Density-matrix bounds for HCN⁻ as the C–N bond stretches, (7e, 6o)

The model geometry is Cs, with these bond lengths in Å: C–N 1.21; C–H 1.22. Angle: H–C–N 122°. From there C–N is set to r = 1.21, 1.5, 1.8, 2.1, 2.4 and 3 Å, the pieces moving rigidly. At each point H is the Coulomb Hamiltonian of 7 electrons in the 6 natural orbitals of a ²A′ CASSCF/cc-pVDZ solution, with 4 inner orbitals (4 a′) kept full. This finite model is defined by its integrals in double precision, and its lower bounds say nothing about the continuum.

Orbitals at 1.21 Å (Cs labels; main atomic weights):
1 (a′): σ(C–N); N 2p 55%, C 2p 21%
2 (a′): in-plane π(C–N); C 2p 49%, N 2p 42%
3 (a″): π(C–N); N 2p 54%, C 2p 45%
4 (a′): in-plane π*(C–N); N 2p 47%, C 2p 21%
5 (a″): π*(C–N); C 2p 53%, N 2p 46%
6 (a′): σ*(C–N); C 2p 29%, N 2p 24%, C 2s 24%

E(r) is H's lowest doublet eigenvalue, in millihartree (mEh) from −92.783 hartree. The correlation energy will mean its depth below Φ, the high-spin determinant of these orbitals with most weight in that state. How do the lower bounds hold up along this path, and what do they prove about its shape?

Energy bounds are rounded outwards (lower ones down, upper ones up). The gaps and percentages that follow come from the printed numbers.

⟨H⟩ is linear in the one- and two-electron density matrices (the moments), so its minimum under conditions that every state obeys is a lower bound, here certified in interval arithmetic. The minimizing moments are called the optimum. With annihilators a, occupations n = a†a and their total N, ⟨B†B⟩ ≥ 0 for any linear combination B of monomials aa (D), a†a† (Q) or a†a (G). For aaa (T1) or a†aa (T2), the three-electron terms cancel in ⟨B†B + BB†⟩ ≥ 0. With S_z = S = 1/2, the sum rules are ⟨X(N↑ − 4)⟩ = ⟨X(N↓ − 3)⟩ = ⟨XS₊⟩ = 0 for X = 1 or a†a.

Full CI gives the trial state Ψ (²A′), which is numerically exact, so the gaps below are the lower bounds' own slack.
r | natural occupations | weight of Φ | correlation energy | E ≤
1.21 Å | 1.98 1.98 1.94 1.02 0.07 0.02 | 0.95 | 78.2 | −78.382
1.5 Å | 1.97 1.95 1.88 1.03 0.13 0.04 | 0.90 | 115 | −32.957
1.8 Å | 1.98 1.90 1.75 1.02 0.25 0.10 | 0.81 | 148 | 47.921
2.1 Å | 1.99 1.80 1.51 1.00 0.50 0.21 | 0.61 | 198 | 97.89
2.4 Å | 2.00 1.61 1.27 1.00 0.73 0.39 | 0.41 | 265 | 119.14
3 Å | 2.00 1.29 1.08 1.00 0.92 0.71 | 0.22 | 388 | 131.05
At 2.4 Å and 3 Å, Φ is a poor reference. It may lie well above the Hartree–Fock determinant, which would make the relative gaps there look smaller.

Lower bounds, with each gap as a share of the correlation energy:
r | DQ | DQG | DQG+T1 | DQG+T1+T2
1.21 Å | −331 (323%) | −81.93 (4.5%) | −80.39 (2.6%) | −78.529 (0.19%)
1.5 Å | −496 (403%) | −40.15 (6.3%) | −37.51 (4.0%) | −33.694 (0.64%)
1.8 Å | −642 (466%) | 35.75 (8.2%) | 40.49 (5.0%) | 45.933 (1.3%)
2.1 Å | −709 (408%) | 83.66 (7.2%) | 89.21 (4.4%) | 95.39 (1.3%)
2.4 Å | −766 (334%) | 106.46 (4.8%) | 110.99 (3.1%) | 116.37 (1.0%)
3 Å | −901 (266%) | 121.14 (2.6%) | 123.87 (1.9%) | 128.80 (0.58%)
mean seconds | 0.2 | 0.3 | 0.6 | 3.3

Next is the DQG optimum, uncertified. An eigenvalue is the least value of a condition's mean square over B with coefficients of norm 1 (– if above −10⁻⁵).
r | DQG gap | largest difference from Ψ's occupations | T1 eigenvalue | T2 eigenvalue | gap closed by T1
1.21 Å | 3.548 | 0.0084 | −0.0030 | −0.0041 | 43%
1.5 Å | 7.193 | 0.023 | −0.0062 | −0.011 | 37%
1.8 Å | 12.171 | 0.032 | −0.014 | −0.027 | 39%
2.1 Å | 14.23 | 0.041 | −0.025 | −0.039 | 39%
2.4 Å | 12.68 | 0.078 | −0.039 | −0.063 | 36%
3 Å | 9.91 | 0.091 | −0.068 | −0.10 | 28%

At 1.21 Å, Ψ has the leading weights |222100⟩ 0.950, |220120⟩ 0.019, |211210⟩ 0.015 (digits are occupations of that point's natural orbitals, in order). The DQG optimum violates T1, for example on orbitals 1 [σ(C–N)], 2 [in-plane π(C–N)] and 6 [σ*(C–N)]. Take B₁ = a₆↑a₂↓a₂↑ and B₂ = a₆↑a₂↓a₁↑ (braces are anticommutators).
rounded mean of | Ψ | DQG
{B₁†, B₁} = n₂↑n₂↓n₆↑ + (1−n₂↑)(1−n₂↓)(1−n₆↑) = 1 − n₂↑ − n₂↓ − n₆↑ + n₂↑n₂↓ + n₂↑n₆↑ + n₂↓n₆↑ | 0.0060 | 0.0050
{B₂†, B₂} = n₁↑n₂↓n₆↑ + (1−n₁↑)(1−n₂↓)(1−n₆↑) | 0.0018 | 0.0000
{B₁†, B₂} = [n₂↓n₆↑ − (1−n₂↓)(1−n₆↑)]a†₂↑a₁↑ = −(1 − n₂↓ − n₆↑)a†₂↑a₁↑ | 0.0024 | 0.0025
In the last column B₂ has a mean square of about zero, which by Cauchy–Schwarz leaves no room for such a cross term. For B = B₁ − 2B₂, ⟨B†B + BB†⟩ = 0.0050 + 4×0.0000 − 4×0.0025 = −0.0050, against 0.0036 in Ψ. Alone, this 2×2 block gives E ≥ −81.90, closing 0.8% of the gap.

That optimum also violates T2, for example on orbitals 1 [σ(C–N)], 2 [in-plane π(C–N)], 4 [in-plane π*(C–N)] and 6 [σ*(C–N)]. Take B₁ = a†₄↓a₆↑a₂↑ and B₂ = a†₄↓a₆↑a₁↑.
rounded mean of | Ψ | DQG
{B₁†, B₁} = n₂↑(1−n₄↓)n₆↑ + (1−n₂↑)n₄↓(1−n₆↑) = n₄↓ − n₂↑n₄↓ + n₂↑n₆↑ − n₄↓n₆↑ | 0.0064 | 0.0049
{B₂†, B₂} = n₁↑(1−n₄↓)n₆↑ + (1−n₁↑)n₄↓(1−n₆↑) | 0.0023 | 0.0006
{B₁†, B₂} = [(1−n₄↓)n₆↑ − n₄↓(1−n₆↑)]a†₂↑a₁↑ = −(n₄↓ − n₆↑)a†₂↑a₁↑ | 0.0030 | 0.0031
In the last column the cross term's size exceeds the Cauchy–Schwarz limit √(0.0049×0.0006) = 0.0017. For B = B₁ − 2B₂, ⟨B†B + BB†⟩ = 0.0049 + 4×0.0006 − 4×0.0031 = −0.0051, against 0.0036 in Ψ. Alone, this 2×2 block gives E ≥ −81.91, closing 0.6% of the gap.

At 2.1 Å, where the DQG gap is largest in mEh, Ψ has the leading weights |222100⟩ 0.608, |220120⟩ 0.136, |221110⟩ 0.110. The DQG optimum violates T2, for example on orbitals 2 [σ(C–N)], 4 [N 2p] and 6 [σ*(C–N)]. Take B₁ = a†₄↓a₆↓a₆↑ and B₂ = a†₄↑a₆↑a₂↑.
rounded mean of | Ψ | DQG
{B₁†, B₁} = (1−n₄↓)n₆↑n₆↓ + n₄↓(1−n₆↑)(1−n₆↓) = n₄↓ − n₄↓n₆↑ − n₄↓n₆↓ + n₆↑n₆↓ | 0.132 | 0.136
{B₂†, B₂} = n₂↑(1−n₄↑)n₆↑ + (1−n₂↑)n₄↑(1−n₆↑) | 0.031 | 0.012
{B₁†, B₂} = −[n₆↑ + (1−n₆↑)]a†₄↑a†₆↓a₄↓a₂↑ = −a†₄↑a†₆↓a₄↓a₂↑ | −0.060 | −0.058
In the last column the cross term's size exceeds the Cauchy–Schwarz limit √(0.136×0.012) = 0.040. For B = B₁ + 2B₂, ⟨B†B + BB†⟩ = 0.136 + 4×0.012 − 4×0.058 = −0.048, against 0.016 in Ψ. Alone, this 2×2 block gives E ≥ 83.84, closing 1.3% of the gap.

That optimum also violates T1, for example on orbitals 2 [σ(C–N)], 4 [N 2p] and 6 [σ*(C–N)]. Take B₁ = a₆↓a₆↑a₄↑ and B₂ = a₆↑a₄↓a₂↑.
rounded mean of | Ψ | DQG
{B₁†, B₁} = n₄↑n₆↑n₆↓ + (1−n₄↑)(1−n₆↑)(1−n₆↓) = 1 − n₄↑ − n₆↑ − n₆↓ + n₄↑n₆↑ + n₄↑n₆↓ + n₆↑n₆↓ | 0.131 | 0.128
{B₂†, B₂} = n₂↑n₄↓n₆↑ + (1−n₂↑)(1−n₄↓)(1−n₆↑) | 0.031 | 0.016
{B₁†, B₂} = −[n₆↑ + (1−n₆↑)]a†₄↑a†₆↓a₄↓a₂↑ = −a†₄↑a†₆↓a₄↓a₂↑ | −0.060 | −0.058
In the last column the cross term's size exceeds the Cauchy–Schwarz limit √(0.128×0.016) = 0.045. For B = B₁ + 2B₂, ⟨B†B + BB†⟩ = 0.128 + 4×0.016 − 4×0.058 = −0.040, against 0.015 in Ψ. Alone, this 2×2 block gives E ≥ 83.74, closing 0.6% of the gap.

At 3 Å, Ψ has the leading weights |222100⟩ 0.216, |220120⟩ 0.165, |211111⟩ 0.140. The DQG optimum violates T1, for example on orbitals 2 [σ(C–N)], 3 [π(C–N)], 5 [π*(C–N)] and 6 [σ*(C–N)]. Take B₁ = a₆↓a₆↑a₃↓, B₂ = a₃↓a₂↓a₂↑ and B₃ = a₆↓a₅↓a₂↑.
rounded mean of | Ψ | DQG
{B₁†, B₁} = n₃↓n₆↑n₆↓ + (1−n₃↓)(1−n₆↑)(1−n₆↓) = 1 − n₃↓ − n₆↑ − n₆↓ + n₃↓n₆↑ + n₃↓n₆↓ + n₆↑n₆↓ | 0.367 | 0.449
{B₂†, B₂} = n₂↑n₂↓n₃↓ + (1−n₂↑)(1−n₂↓)(1−n₃↓) | 0.354 | 0.356
{B₃†, B₃} = n₂↑n₅↓n₆↓ + (1−n₂↑)(1−n₅↓)(1−n₆↓) | 0.043 | 0.001
{B₁†, B₂} = [n₃↓ + (1−n₃↓)]a†₆↑a†₆↓a₂↓a₂↑ = a†₆↑a†₆↓a₂↓a₂↑ | −0.330 | −0.349
{B₁†, B₃} = [n₆↓ + (1−n₆↓)]a†₃↓a†₆↑a₅↓a₂↑ = a†₃↓a†₆↑a₅↓a₂↑ | 0.097 | 0.089
{B₂†, B₃} = [n₂↑ + (1−n₂↑)]a†₂↓a†₃↓a₆↓a₅↓ = a†₂↓a†₃↓a₆↓a₅↓ | −0.099 | 0.020
For B = B₁ + B₂ − 2B₃, the last column gives ⟨B†B + BB†⟩ = 0.449 + 0.356 + 4×0.001 − 2×0.349 − 4×0.089 − 4×0.020 = −0.325, against 0.241 in Ψ. Alone, this 3×3 block, the better of two tried, gives E ≥ 121.30, closing 1.6% of the gap.

One point's lower bound and another's upper bound enclose E(3 Å) − E(1.21 Å), which the trial energies put at 209.432.
conditions | at least | at most | width over that
DQG | 121.14 − (−78.382) = 199.522 | 131.05 − (−81.93) = 212.98 | 6.4%
DQG+T1 | 123.87 − (−78.382) = 202.252 | 131.05 − (−80.39) = 211.44 | 4.4%
DQG+T1+T2 | 128.80 − (−78.382) = 207.182 | 131.05 − (−78.529) = 209.579 | 1.1%
DQG proves that 1.21 Å is the lowest of these points in this orbital space, whereas DQ cannot rule out 1.5 Å, 1.8 Å, 2.1 Å, 2.4 Å or 3 Å.